A wire network of six cells at flux 1/3 per square

· 1 2 3
· 4 · ·
5 6 · ·

Equal digits mark the unit squares of one cell, and thin wires follow the cells' outlines. With f = 1/3 flux quanta per square, bound the lowest eigenvalue λ of (−i d/ds − a)², where a is the vector potential along a wire and junctions are Kirchhoff. In a superconductor, λ sets the Little–Parks shift of Tc.

Bounds are rounded outwards (lower ones down, upper ones up). Percentages come from the printed bounds.

From the picture's lower left corner, the junctions are at A(2, 3), B(3, 3), C(1, 2), D(2, 2), E(3, 2), F(1, 1), G(2, 1), H(1, 0). A ring of length P whose flux is δ from an integer costs at least (2πδ/P)². Share out each wire's kinetic energy among rings:

cells enclosed | wires | P | flux | level | share | share×level ≥
1 | AC AD CD | 4 | 1/3 | π²/36 | 1/2 | 0.137
2 | AB AD BE DE | 4 | 1/3 | π²/36 | 1/2 | 0.137
3 | BE BE′ | 4 | 1/3 | π²/36 | 1/2 | 0.137
4 | CD CF DG FG | 4 | 1/3 | π²/36 | 1/2 | 0.137
5 | FH FH′ | 4 | 1/3 | π²/36 | 1/2 | 0.137
6 | FG FH GH | 4 | 1/3 | π²/36 | 1/2 | 0.137

No wire's shares may exceed 1 in all, and each wire collects share×level from every ring through it. The phase θ is for later.

wire | cells beside it | ℓ | θ = 2πf∫x dy | share used | cost per probability
AB | 2 | 1 | 0 | 1/2 | 0.137
AC | 1 | 2 | −2π/3 | 1/2 | 0.137
AD | 1, 2 | 1 | −4π/3 | 1 | 0.137 + 0.137 = 0.274
BE | 2, 3 | 1 | −2π | 1 | 0.137 + 0.137 = 0.274
BE′ | 3 | 3 | −8π/3 | 1/2 | 0.137
CD | 1, 4 | 1 | 0 | 1 | 0.137 + 0.137 = 0.274
CF | 4 | 1 | −2π/3 | 1/2 | 0.137
DE | 2 | 1 | 0 | 1/2 | 0.137
DG | 4 | 1 | −4π/3 | 1/2 | 0.137
FG | 4, 6 | 1 | 0 | 1 | 0.137 + 0.137 = 0.274
FH | 5, 6 | 1 | −2π/3 | 1 | 0.137 + 0.137 = 0.274
FH′ | 5 | 3 | 0 | 1/2 | 0.137
GH | 6 | 2 | −4π/3 | 1/2 | 0.137

The cheapest wire bounds the whole, so λ ≥ 0.137, set by AB, AC, BE′, CF, DE, DG, FH′ and GH. From above, London's trial state has constant modulus. If its phase winds (0, 0, 0, 1, 0, 0) times around the cells, its loop currents 2πj obey Kirchhoff's equations, with lengths as resistances and winding − flux as the source:

4j₁ − j₂ − j₄ = −1/3
−j₁ + 4j₂ − j₃ = −1/3
−j₂ + 4j₃ = −1/3
−j₁ + 4j₄ − j₆ = 1 − 1/3
4j₅ − j₆ = −1/3
−j₄ − j₅ + 4j₆ = −1/3

Thus j ≈ (−0.08531, −0.13386, −0.11680, 0.12596, −0.10271, −0.07752), and Σj×(right side) ≈ 0.25604. Times 4π², over the total length 19, this gives λ ≤ 0.5321. The windings (0, 1, 0, 0, 0, 1) give the next-lowest value, 0.5406.

Solving on each wire gives an exact count. The levels below k² number Σ⌊kℓ/π⌋ plus the negative pivots of the Hermitian matrix with diagonal Σ cot kℓ and off-diagonals −Σexp(iθ)/sin kℓ.

Here every kℓ is below π, so only the pivots count.

k | pivots, A to H | count
0.6426 | 2.97, 1.36, 2.35, 2.86, 0.448, 1.72, 0.729, 0.0014 | 0
0.6427 | 2.96, 1.36, 2.34, 2.85, 0.447, 1.72, 0.725, −0.0026 | 1

The count gives 0.41293 ≤ λ ≤ 0.41307. The rings reach 33% of that upper bound, and London's exceeds it by 29%.

The three methods at this and other fields:

flux f | rings' bound, best shares | λ | London's bound | windings
1/12 | 0.0252 | 0.0378 to 0.0379 | 0.0381 | (0, 0, 0, 0, 0, 0)
1/6 | 0.100 | 0.149 to 0.150 | 0.153 | (0, 0, 0, 0, 0, 0)
1/4 | 0.214 | 0.313 to 0.314 | 0.343 | (0, 0, 0, 0, 0, 0)
1/3 | 0.140 | 0.41293 to 0.41307 | 0.533 | (0, 0, 0, 1, 0, 0)
5/12 | 0.239 | 0.467 to 0.468 | 0.562 | (0, 1, 0, 0, 0, 1)
1/2 | 0.308 | 0.467 to 0.468 | 0.557 | (0, 1, 0, 1, 1, 0)